A ±J spin glass on the square lattice, repeating every 30 sites

The infinite square lattice consists of the integer points (x, y), with metric R² = x² + y². Spins σ = ±1 have H = −Σ J σσ′, with bonds on the pairs at R² = 1. The couplings have periods (6,0) and (0,5). Counting x from 0 along each row, the rows y = 0 to 4 of a cell are abcdef, ghijkl, mnopqr, stuvwx, yzABCD. Two letters name a bond, which may cross into the next cell. Unless listed, J = 1.

Sample 1: J = −1 on ag, bc, ef, ek, gl, gm, jk, ms, rx, st, vw, wx.
Sample 2: J = −1 on ay, bz, ci, cA, dj, dB, fl, gm, ij, kl, kq, mr, pq, qw, rx, st, tu, uA, wx, wC, yD, zA.
Sample 3: J = −1 on cd, eC, lr, ou.
Sample 4: J = −1 on ab, af, bc, bz, cd, de, dj, ef, fl, gh, hn, nt, ou, pv, qr, rx, sy, vB, wx, wC, yD, BC.

Bound each sample's ground-state energy per cell, E₀, over all configurations of the infinite lattice.

Per cell, E = −S + 2W, where S is the sum of the strengths |J|, and W is that sum over the broken (positive) terms. A loop with a negative product of J is frustrated: it must break a bond. If such loops are weighted so that those through each term add to at most its strength, their total weight is at most W. Those tried here repeat no letter, and loops must close in the infinite lattice.

Sample 1 has S = 60. Its shortest candidates have 4 terms (abhg, bcAz, bcih, efDC, ghnm, jkqp, pqwv, stzy, vwCB, wxDC), and the best weights give W ≥ 6. Breaking bc, gh, pq, st, vB, CD in every cell would pay for these, but gives mntzys no break. Allowing up to 6, 8 terms (36, 142 candidates) gives 19/3, 7.
The certificate puts weight 1/2 on abhg, bcih, bcAz, efDC, ghnm, ijkqpo, stzyDx, stuAzy, uvwCBA, aglkeCDy, abztnmsy, deklrqpj, defDxwvB, jkqwCBvp. So E₀ ≥ −60 + 2·7 = −46.
Setting σ = −1 only on f, g, k, l, q, r, s, w, D, and reversing all spins with each step of (6,0), breaks bc, gh, pq, sy, wC, xD, CD, so W = 7 and E₀ = −46. The shortest loops proved 86% of W.

Sample 2 has S = 60. Its shortest candidates have 4 terms (aflg, bcAz, bcih, cdji, deCB, dekj, ghnm, ijpo, mnts, nout, qrxw, stzy, sxDy, tuAz, uvBA, vwCB), and the best weights give W ≥ 9. Breaking af, bc, de, ij, mn, qr, sy, tu, vB in every cell would pay for these, but gives aglfDy no break. Allowing up to 6, 8 terms (50, 160 candidates) gives 29/3, 10.
The certificate puts weight 1 on aflg, bcAz, cdji, deCB, ghnm, nout, stzy, uvBA, klrmsxwq, pqrxDCwv. So E₀ ≥ −60 + 2·10 = −40.
Setting σ = +1 only on c, d, l, q, r, t, w, y, z breaks bc, de, gl, gm, ij, nt, qw, sy, uA, vw, so W = 10 and E₀ = −40. The shortest loops proved 90% of W. A ground state can break terms with spare strength only at zero density, and here these are ab, ay, bh, ef, ek, fD, hi, io, jk, jp, op, yD.

Sample 3 has S = 60. Its shortest candidates have 4 terms (cdBA, cdji, deCB, efDC, glrm, klrq, nout, opvu), and the best weights give W ≥ 4.
The certificate puts weight 1 on cdBA, efDC, glrm, nout. So E₀ ≥ −60 + 2·4 = −52.
Setting σ = +1 on the whole cell breaks cd, eC, lr, ou, so W = 4 and E₀ = −52.

Sample 4 has S = 60. Its shortest candidates have 4 terms (bcih, cdBA, efDC, hion, klrq, mnts, mrxs, pqwv, qrxw, stzy, uvBA, vwCB), and the best weights give W ≥ 7.
The certificate puts weight 1 on cdBA, efDC, hion, klrq, mrxs, stzy, vwCB. So E₀ ≥ −60 + 2·7 = −46.
Setting σ = +1 only on b, d, h, l, r, t, u, v, x, y, z, A, C, D, and reversing all spins with each step of (6,0) or (0,5), breaks ef, hi, kl, rx, st, vw, AB, so W = 7 and E₀ = −46.

All this took 0.5 s, with the cell's loops already listed.